A two-dimensional exciton near a dielectric interface in a magnetic field

At the distance d = 0.5 begins a medium with 9 times the permittivity, so v = 1/r − 0.8/√(r² + 1). In excitonic units the relative motion in the continuum plane has H = −½∇² + V, with V = −v + 0.005r² for equal masses and zero pseudomomentum in a field B = 0.2. Enclose E, the third level with angular momentum m = 0.

Bounds are rounded outwards (lower ones down, upper ones up), and coefficients so as to raise the parabola. Gaps and percentages come from the printed numbers.

Near 0, v ≈ 1/r − 0.8, and far out v ≈ 0.2/r + 0.4/r³. Since V ≥ −1/r, the Coulomb level with two nodes, n = 5/2, gives E ≥ −1²/(2·2.5²) = −2/25. V is concave in r², so it lies below the parabola −0.0457 + 0.005327r² that touches at r = 7. Its frequency is ω = √0.010654, so E ≤ −0.0457 + 5ω ≤ 0.4704.

Some values, each from the unrounded v:
r | r·v | V | parabola
0.2 | 0.843 | −4.22 | −0.0455
0.6 | 0.588 | −0.979 | −0.0438
1 | 0.434 | −0.429 | −0.0404
3 | 0.241 | −0.0354 | 0.00224
4 | 0.224 | 0.0240 | 0.0395
6 | 0.211 | 0.145 | 0.146
9 | 0.205 | 0.382 | 0.386
10 | 0.204 | 0.480 | 0.487
30 | 0.200 | 4.49 | 4.75

Temple's E ≥ ⟨H⟩ − variance/(ρ − ⟨H⟩) needs a floor ρ under all but three levels of m = 0. Counting nodes in a staircase below V gives ρ = 0.535.

Lehmann's and Ritz's bounds from (1 + (α − 2)r)exp(−αr), with a geometric sequence of α chosen afresh in each row. The moments (uncertified) are Ritz's, and the variance is that of the mixture with the highest Temple bound. Gaps are relative to the last ⟨v⟩.
functions | first α | ratio | ⟨r⟩ | ⟨v⟩ | variance | lower | upper | gap/⟨v⟩ | seconds, given the α
3 | 0.54 | 1.3 | 6.00 | 0.213 | 0.021 | 0.24 | 0.37 | 1.0 | 0.03
4 | 0.7 | 1.2 | 5.94 | 0.129 | 0.0058 | 0.311 | 0.341 | 0.23 | 0.03
5 | 0.5 | 1.2 | 5.93 | 0.132 | 0.0040 | 0.319 | 0.337 | 0.14 | 0.03
7 | 0.6 | 1.2 | 5.74 | 0.132 | 9.8e-4 | 0.3282 | 0.3315 | 0.025 | 0.04
10 | 0.6 | 1.2 | 5.70 | 0.130 | 8.0e-5 | 0.33013 | 0.33033 | 0.0015 | 0.06
14 | 0.5 | 1.2 | 5.70 | 0.130 | 7.7e-6 | 0.330269 | 0.330297 | 2.2e-4 | 0.08
19 | 0.4 | 1.2 | 5.70 | 0.130 | 2.3e-6 | 0.3302867 | 0.3302952 | 6.5e-5 | 0.1

So 0.3302867 ≤ E ≤ 0.3302952. Half of the variance comes from r < 5.8 with three functions, and from r < 11 with 19. Relative to ⟨v⟩, the earlier lower bound falls short of the best upper one by 316% (Coulomb).

Varying B:
B | parabola | lower | upper
0.07 | 0.15785 | 0.09390 | 0.09391
0.14 | 0.3256 | 0.21786 | 0.21789
0.2 | 0.4704 | 0.33028 | 0.33030
0.28 | 0.6649 | 0.48557 | 0.48566
0.56 | 1.3474 | 1.05760 | 1.05779